Weighted clusters for the mixed-spin (1/2, 3/2) Heisenberg model on the two-sublattice hyperoctagon lattice

Spins 1/2 (A sites) and 3/2 (B sites) sit on the infinite hyperoctagon lattice (the cubic three-coordinated net (10,3)-a). Its 3D cell has eight sites (A1 to A4, B1 to B4), and B3(0,0,−1) is B3 shifted by (0,0,−1) cells. Each cell's twelve bonds are equivalent, with J = 1: A1–B1, A1–B2, A1–B3, A2–B1, A2–B3(0,0,−1), A2–B4, A3–B2(1,0,0), A3–B3, A3–B4(0,−1,1), A4–B1, A4–B2(0,1,0), A4–B4(−1,0,0).
H = Σ J Sᵢ·Sⱼ counts each bond once, with ħ = 1. Bound the ground-state energy per site, e.

Bounds are rounded outwards (lower ones down, upper ones up), and a tiny safety margin can shift even round values. Gaps and percentages come from the printed numbers.

Let c be the mean of ⟨S·S⟩ over the bonds. Then e = 1.5 c. Adding angular momenta shows 3c ≥ −11/4 on a three-arm star (A1, B1, B2, B3). Multiplying by 0.5 gives e ≥ −1.3750.

Any state bounds e from above. These repeat a unit along the given cell vectors, perhaps with commuting or disjoint gates on top, so that interval arithmetic can evaluate them on the infinite lattice.
optimized unit | repeated by | e ≤
eight unentangled spins | (1,0,0) (0,1,0) (0,0,1) | −1.125 + 10⁻⁶
eight spins with 12 commuting gates exp(−iθSᶻSᶻ), one a bond, in local axes | (1,0,0) (0,1,0) (0,0,1) | −1.3276
one 11-site and one 5-site cluster | (1,1,0) (1,0,1) (0,1,1) | −1.2619
two 10-site and one 4-site cluster joined by one 3-site and ten 2-site gates | (1,0,0) (0,2,−1) (0,1,1) | −1.3304

For Anderson's cluster bound, spread one cell's total coupling, 12 for c, over the matching terms in a cluster, to make an operator W. Averaged over its symmetry copies, ⟨W⟩ = 8e in the ground state, so e ≥ λ/8 for its lowest eigenvalue λ. The weights can be tuned, and other terms added with weights that cancel over equivalent places, since neither changes that average. These are six of 33 clusters tried with tuned weights, each the best trade-off of bound and simplicity in its size range, except VI, picked as a weaker contrast:
I, A1 with two of its three neighbours: A1, B2, B3
II, A1 with its three neighbours: A1, B1, B2, B3
III, A1 with its three neighbours and two further sites: A1, B1, B2, B3, A2(0,0,1), A4(0,−1,0)
IV, B1 with two of its three neighbours and four further sites: B1, A2, A4, B2(0,1,0), B3(0,0,−1), B4, B4(−1,0,0)
V, B1 with two of its three neighbours and six further sites: B1, A2, A4, B2(0,1,0), B3(0,0,−1), B4, B4(−1,0,0), A1(0,1,0), A1(0,0,−1)
VI, A1 with its three neighbours and six further sites: A1, B1, B2, B3, A2, A3, A4, A2(0,0,1), A3(−1,0,0), A4(0,−1,0)

The table has certified lower bounds on e, with the number of free weights in brackets. The gap is from a row's best bound to the best trial state's energy, relative to that energy's magnitude, 1.3304.
cluster | sites | bonds | equal weights | tuned weights | added pair terms | added four-site terms | gap | seconds
I | 3 | 2 | −1.5001 | none free | none free | not run | 13% | <0.1
II | 4 | 3 | −1.3751 | none free | none free | none free | 3.4% | <0.1
III | 6 | 5 | −1.5342 | −1.3751 (2) | −1.3751 (4) | −1.3751 (5) | 3.4% | 0.2
IV | 7 | 6 | −1.3700 | −1.3695 (2) | −1.3649 (6) | −1.3649 (8) | 2.6% | 0.4
V | 9 | 8 | −1.4697 | −1.3692 (3) | −1.3609 (10) | not run | 2.3% | 3
VI | 10 | 9 | −1.6309 | −1.3751 (1) | −1.3751 (2) | −1.3751 (3) | 3.4% | 0.6
On V, tuned weights close 72% of the gap from −1.4697 and added pair terms 6.0%. The 9 sites of V beat the 10 of VI by 0.0142.

Number the sites of IV from 1 to 7. Each row's terms share its weight evenly.
for | terms | equal weight | mean in a ground state of that W | tuned weight
c | 1–2, 1–3 | 4 | −0.893 | 4.2
c | 2–5, 3–4 | 4 | −0.923 | 3.9
c | 2–6, 3–7 | 4 | −0.923 | 3.9
Equal weights let c be −0.923 on 2–6 but −0.893 on the equivalent 1–2. Tuning gives these two terms the weights 2.0 and 2.1, and both means become −0.913 in a mixture of the tuned W's lowest states. For total Sᶻ = 9/2, 11/2, 13/2, 15/2, 17/2, W's lowest levels are −10.9560, −10.9560, −10.9560, −1.4019, 9.0000, and no other sector goes below the least of them. With these rounded weights, interval Cholesky factorization proves W ≥ −10.9560, so e ≥ −1.3695.

That optimum still tells apart operators that the lattice makes equivalent. Added terms equalize the set below, the best of up to four tried, using two of the four further free weights.
added terms | mean beforehand | weight
S·S on 1–4, 1–5 | 2.204 | −0.4
S·S on 1–6, 1–7 | 2.204 | −0.4
S·S on 4–7, 5–6 | 2.250 | 0.8
The three earlier weights are now 4.4, 3.8, 3.8. With this rounding, W ≥ −10.9208, so e ≥ −1.3651, a gain of 0.0044. The table's −1.3649 comes from a separate certificate, with all six free weights tuned to seven decimals.

The best lower bound is the table's entry for V with added pair terms, whose certificate isn't printed. So −1.3609 ≤ e ≤ −1.3304, which is 0.2054 to 0.2359 below the unentangled state's −1.125. Quantum Monte Carlo on 1728 sites at temperature 1/20 gives an uncertified −1.3441 ± 0.0002, 55% of the way from the lower bound to the upper.